Ground-state bootstrap of two coupled Kerr oscillators with one- and two-photon driving

Bosonic modes a and b have, with no cut-off on the number of quanta,
  H = a†²a² + a†a + 0.5(a†² + a²) + 0.5b†²b² + b†b + (b† + b) + 0.25(a†²b + b†a²) − a†b†ab.
Bound its lowest eigenvalue E₀ on both sides.

Bounds, including derived ones, are rounded outwards (lower ones down, upper ones up). Widths and growth factors come from the printed numbers, and keep two significant digits.

Means are taken in a ground state, averaged over a → −a and complex conjugation, so they are real. The equations of motion are
  [a, H] = 2a†a² − b†ab + 0.5a†b + a† + a
  [b, H] = −a†ab + b†b² + 0.25a² + b + 1
Stationarity, ⟨[O, H]⟩ = 0, gives
  O = b: −⟨a†ab⟩ + ⟨b†b²⟩ + 0.25⟨a²⟩ + ⟨b⟩ + 1 = 0
  O = a²: 4⟨a†a³⟩ − 2⟨b†a²b⟩ + ⟨a†ab⟩ + 4⟨a²⟩ + 2⟨a†a⟩ + 0.5⟨b⟩ + 1 = 0
  O = b²: −2⟨a†ab²⟩ + 2⟨b†b³⟩ + 0.5⟨a²b⟩ + 3⟨b²⟩ + 2⟨b⟩ = 0
  O = b†a²: 5⟨a†b†a³⟩ − 3⟨b†²a²b⟩ − 0.25⟨a†²a²⟩ + ⟨a†b†ab⟩ + 3⟨b†a²⟩ + 2⟨a†ab⟩ − ⟨a²⟩ + 0.5⟨b†b⟩ + ⟨b⟩ = 0
No operator lowers the ground energy, so ⟨O†[H, O]⟩ ≥ 0:
  O = a: −2⟨a†²a²⟩ + ⟨a†b†ab⟩ − 0.5⟨b†a²⟩ − ⟨a²⟩ − ⟨a†a⟩ ≥ 0
  O = a†: 2⟨a†²a²⟩ − ⟨a†b†ab⟩ + 0.5⟨b†a²⟩ + ⟨a²⟩ + 5⟨a†a⟩ − ⟨b†b⟩ + 1 ≥ 0
  O = b: ⟨a†b†ab⟩ − ⟨b†²b²⟩ − 0.25⟨b†a²⟩ − ⟨b†b⟩ − ⟨b⟩ ≥ 0
  O = b†: −⟨a†b†ab⟩ + ⟨b†²b²⟩ + 0.25⟨b†a²⟩ − ⟨a†a⟩ + 3⟨b†b⟩ + ⟨b⟩ + 1 ≥ 0
  O = a†a: −⟨b†a²⟩ − 2⟨a²⟩ ≥ 0
  O = a†b: 3⟨a†²b†a²b⟩ − 2⟨a†b†²ab²⟩ − 0.25⟨a†b†a³⟩ + 0.5⟨b†²a²b⟩ + ⟨b†a²b⟩ + 6⟨a†b†ab⟩ − 2⟨b†²b²⟩ − 0.25⟨b†a²⟩ − ⟨a†ab⟩ − ⟨b⟩ ≥ 0

For a short certificate, H equals −0.952 + v†Gv, where the positive pivots of G's Gaussian elimination show that it is a sum of squares:
  v = (a², b†b, a†a, a†², b, b†, 1), G = [0.48397, 0.0709, −0.07151, 0, 0.2886, 0.00196, 0.3511; 0.0709, 0.5, −0.5, −0.0709, −0.2117, 0.2117, −0.2223; −0.07151, −0.5, 0.5026, 0.07151, 0.2115, −0.2115, 0.22184; 0, −0.0709, 0.07151, 0.01343, −0.00196, −0.0386, 0.00588; 0.2886, −0.2117, 0.2115, −0.00196, 0.8305, 0, 0.8102; 0.00196, 0.2117, −0.2115, −0.0386, 0, 0.1141, −0.0219; 0.3511, −0.2223, 0.22184, 0.00588, 0.8102, −0.0219, 0.81104], pivots ≈ 0.48, 0.49, 0.0026, 0.0030, 0.027, 4.4×10⁻⁴, 0.0032
So E₀ ≥ −0.952.

By themselves, squares O†O with O above degree 2 add nothing, since their leading terms can't cancel. They count in the rows that impose both ⟨O†O⟩ ≥ 0 and ⟨O†[H, O]⟩ ≥ 0. The table has the least and greatest ⟨H⟩ that the constraints allow, for all O up to a degree, from exactly checked semidefinite duals. The width between them is relative to 0.116, the best upper bound's gain over the best coherent state, whose energy is about −0.795.

constraints | free moments | lower | upper | width | seconds
squares only | 21 | −0.9372 | none | — | 0.04
both, degree 2 | 31 | −0.9344 | −0.1516 | 6.7 | 0.1
both, degree 3 | 69 | −0.911505 | −0.9086 | 0.025 | 0.7
both, degree 4 | 127 | −0.911464576 | −0.91146431 | 2.3×10⁻⁶ | 6
both, degree 5 | 209 | −0.911464575 | −0.911464574 | 8.6×10⁻⁹ | 58

A trial state with 30 oscillator states a mode gives E₀ ≤ −0.911464574. With constraints left out at degree 4, and a looser tolerance that alone can cost up to 2×10⁻⁹, each bound's distance from the opposite end of the best interval, [−0.911464575, −0.911464574], grows by the factor in brackets:

restriction | lower | upper
O above degree 2 only annihilates | −0.9174 (×3.0×10⁶) | −0.8797 (×1.2×10⁵)
O above degree 2 has at most one creation operator | −0.911478 (×6700) | −0.9102 (×4800)
no O above degree 2 mixes modes | −0.9139 (×1.2×10⁶) | −0.8941 (×66000)
⟨O†[H, O]⟩ ≥ 0 only to degree 3, stationarity kept | −0.911464579 (×2.5) | −0.9114609 (×14)
⟨O†O⟩ only to degree 3 | −0.9114663 (×860) | −0.911452 (×47)

With ⟨H⟩ at most the trial state's energy, the constraints bound other means, beside uncertified values.

mean of | certified at degree 4 | an optimum with squares only
a†a | [0.09258, 0.09259] | 0.16
b†b | [0.54681, 0.54682] | 0.59
a†²a² | [0.09530, 0.09531] | 0.18
a†² + a² | [−0.54924, −0.54923] | −0.69
a†b†ab | [0.11555, 0.11556] | 0.31

The best coherent state, rounded to a = −0.3i and b = −0.7, gives E₀ ≤ −0.794. On the Fock states |0, 0⟩, |0, 1⟩, |0, 2⟩, |2, 1⟩, |2, 2⟩,
  H = [0, 1, 0, 0, 0; 1, 1, √2, 0.5√2, 0; 0, √2, 3, 0.5, 0.5√2; 0, 0.5√2, 0.5, 3, √2; 0, 0, 0.5√2, √2, 3],
and the vector (1, −0.84, 0.31, 0.16, −0.11) gives E₀ ≤ −0.841. The ratio ⟨a†²a²⟩/⟨a†a⟩² is in [11.1164, 11.1200], so the quanta are bunched. The variance of a + a† is in [0.6359, 0.6360], below the vacuum's 1. The covariance of a†a and b†b is positive, in [0.06491, 0.06494].